Twelve electrons with spin and two valleys in a two-dimensional parabolic dot

N = 12 electrons with spin and two valleys have H = Σ½(pᵢ² + rᵢ²) + ΣV(rᵢⱼ) on ℝ², in oscillator units, with V = 0.25/r for each of 66 pair distances r. E is the ground-state energy.

Bounds are rounded outwards (lower ones down, upper ones up), and the constants in the tangent bound in the safe direction. Gaps come from the printed numbers.

Filling shells gives 4 × 1 + 8 × 2 = 20 for V = 0, of which 19 is internal. Keeping fractions x of the internal kinetic energy and y of the trap leaves 19√(xy).

Tangent: convexity in r² gives 1/r ≥ 3/(2 × 2.05) − r²/(2 × 2.05³). Over 66 pairs that uses 12 × 0.25/2.05³ ≤ 0.34823 of the trap, so E ≥ 1 + 19√0.65177 + 24.75/2.05, at least 28.41.

Pairs: give them 0.3 of the kinetic energy and 0.57 of the trap, as 0.6p²/12 + 0.57r²/24 + 0.25/r each. Its levels are certified to be at least 0.2740 if even and 0.2920 if odd, and the Young diagram [4³] allows the most even pairs, (66 + 6)/2 = 36. So E ≥ 1 + 19√(0.7 × 0.43) + 36 × 0.2740 + 30 × 0.2920 ≥ 30.04. Giving them everything, as Hall and Post do, yields 29.65.

Onsager: centre a countercharge 12 on the centre of mass, ρ = 0, with surface density ∝ √(2.75² − ρ²). In the plane its potential is at least 9π(1 − ρ²/15.125)/2.75, and its self-energy is 43.2π/2.75. Spreading each electron on a sphere of radius 2.75/√36 costs at most √36/2.75. As field energy is positive, ΣV + 0.33989 × ½Σρᵢ² ≥ 0.25 × (74.027 − 26.182) up to rounding, so E ≥ 1 + 19√0.66011 + 11.961, at least 28.39.

From above, take the closed-shell determinant at internal frequency Ω. By relative quanta q, with 1/r in units of √(πΩ/2):
q | pairs | ⟨1/r⟩ | product
0 | 27 | 1 | 27.000
1 | 30 | 1/2 | 15.000
2 | 9 | 1/2 | 4.500
The sum is 46.500, so the energy is 1 + 9.5(Ω + 1/Ω) + 14.570√Ω, and Ω = 0.73 gives E ≤ 33.40.

Relative to the shift 33.40 − 20, the gaps are 37% for the tangent, 25% for pairs and 37% for Onsager, so 30.04 ≤ E ≤ 33.40.

For other N:
N | free | tangent point | tangent bound | radius | Onsager | Ω | upper
6 | 8 | 1.8 | 10.15 | 2.55 | 9.70 | 0.79 | 11.59
11 | 18 | 2.05 | 25.08 | 2.75 | 24.91 | 0.74 | 29.33
13 | 23 | 2.1 | 32.65 | 2.8 | 32.83 | 0.73 | 38.38
24 | 56 | 2.5 | 85.56 | 3.2 | 90.17 | 0.69 | 102.41